Magnetization steps of spins 1 on a ring of 8 with third-neighbour bonds

All 8 sites have spin s = 1. H = Σ J Sᵢ·Sⱼ over 16 bonds:
J = 1 on 1–2, 1–4, 1–6, 1–8, 2–3, 2–5, 2–7, 3–4, 3–6, 3–8, 4–5, 4–7, 5–6, 5–8, 6–7, 7–8
Bound the lowest energy E(S) of each total spin. With M the total Sᶻ, which M are provably the ground state's in H − hM?

Bounds on E(S) are rounded outwards (lower ones down, upper ones up). Gaps, steps and percentages come from the printed numbers.

The polarized state has E(8) = 16×1 = 16. A magnon Σ uᵢS⁻ᵢ lowers this by ε if εuᵢ = Σⱼ J sⱼ(uᵢ − uⱼ). Here Σⱼ J sⱼ is 4 on every site, which leads to ε(ε − 4)⁶(ε − 8) = 0. The largest ε is 8. With each spin split into 2s spins 1/2, magnons are bosons whose hard cores and SᶻSᶻ repulsion (J > 0) only raise the energy, so E(8 − k) ≥ 16 − 8k, and ε is the saturation field. A mode with this ε has u = 1 on {1,3,5,7} and −1 on {2,4,6,8}.

For S = 1, split H − M into solvable pieces, whose minima add up to a lower bound. S(A) sums the spins on the sites A, and a ⊗ b → c gives the sizes of two spins and of their sum. M′ is a piece's own M:
  S(1,3,5,7)·S(2,4,6,8) − M′ is least at 4 ⊗ 4 → 0: −20 − 1×0 = −20
The pieces' fields total 1 on every site. The sum is −20, so at M = S, E(S) ≥ −20 + S.

A moment bound minimizes ⟨H⟩ requiring only ⟨O†O⟩ ≥ 0 for spin polynomials O of a given degree (at degree 3, scalars and vectors on connected sites), and that S² acts as S(S+1) in the moments used. From degree 2 it also uses two facts about a sector's lowest state: ⟨[H, Sᵢ·Sⱼ×Sₖ]⟩ = 0, and ⟨[O, [H, O]]⟩ ≥ 0 for O = Σ c Sᵢ·Sⱼ. At S = 1 the sizes are 2 (<0.1 s), 11 (<0.1 s) and 29 (<0.1 s) moments. Certified bounds on E(S), with the pieces retuned for each S:
S | multiplets | magnons ≥ | pieces ≥ | degree 1 ≥ | degree 2 ≥ | degree 3 ≥ | trial ≤
7 | 7 | 8.000 | 8.000 | −4.001 | 7.999 | 7.999 | 8.000
6 | 28 | 0.000 | 1.000 | −11.001 | 0.999 | 0.999 | 1.001
5 | 76 | −8.000 | −5.000 | −17.001 | −5.001 | −5.001 | −4.999
4 | 154 | −16.000 | −10.000 | −22.001 | −10.001 | −10.001 | −9.999
3 | 238 | −24.000 | −14.000 | −26.001 | −14.001 | −14.001 | −13.999
2 | 280 | −32.000 | −17.000 | −29.001 | −17.001 | −17.001 | −16.999
1 | 232 | −40.000 | −19.000 | −31.001 | −19.001 | −19.001 | −18.999
0 | 91 | −48.000 | −20.000 | −32.001 | −20.001 | −20.001 | −19.999

Relative to the spectrum's width, about 16 + 19.999 = 35.999, the worst gaps to the trial energies are 78% for magnons (at S = 0), mere rounding for pieces, 33% for degree 1 (at S = 0), mere rounding for degree 2 and mere rounding for degree 3.

M = S is lowest wherever its trial energy − hS is below the lower bound − hS′ of every other spin S′. That proves these steps below saturation:
  M = 0 between h = 0 and −19 + 19.999 = 0.999
  M = 1 between h = −18.999 + 20 = 1.001 and −17 + 18.999 = 1.999
  M = 2 between h = −16.999 + 19 = 2.001 and −14 + 16.999 = 2.999
  M = 3 between h = −13.999 + 17 = 3.001 and −10 + 13.999 = 3.999
  M = 4 between h = −9.999 + 14 = 4.001 and −5 + 9.999 = 4.999
  M = 5 between h = −4.999 + 10 = 5.001 and 1 + 4.999 = 5.999
  M = 6 between h = 1.001 + 5 = 6.001 and 8 − 1.001 = 6.999
  M = 7 between h = 8 − 1 = 7 and 16 − 8 = 8
The widest of these, at 7/8 of the full M, spans 13% of the saturation field. The graph is bipartite, so Lieb–Mattis gives S = 0 at h = 0 without any numerics.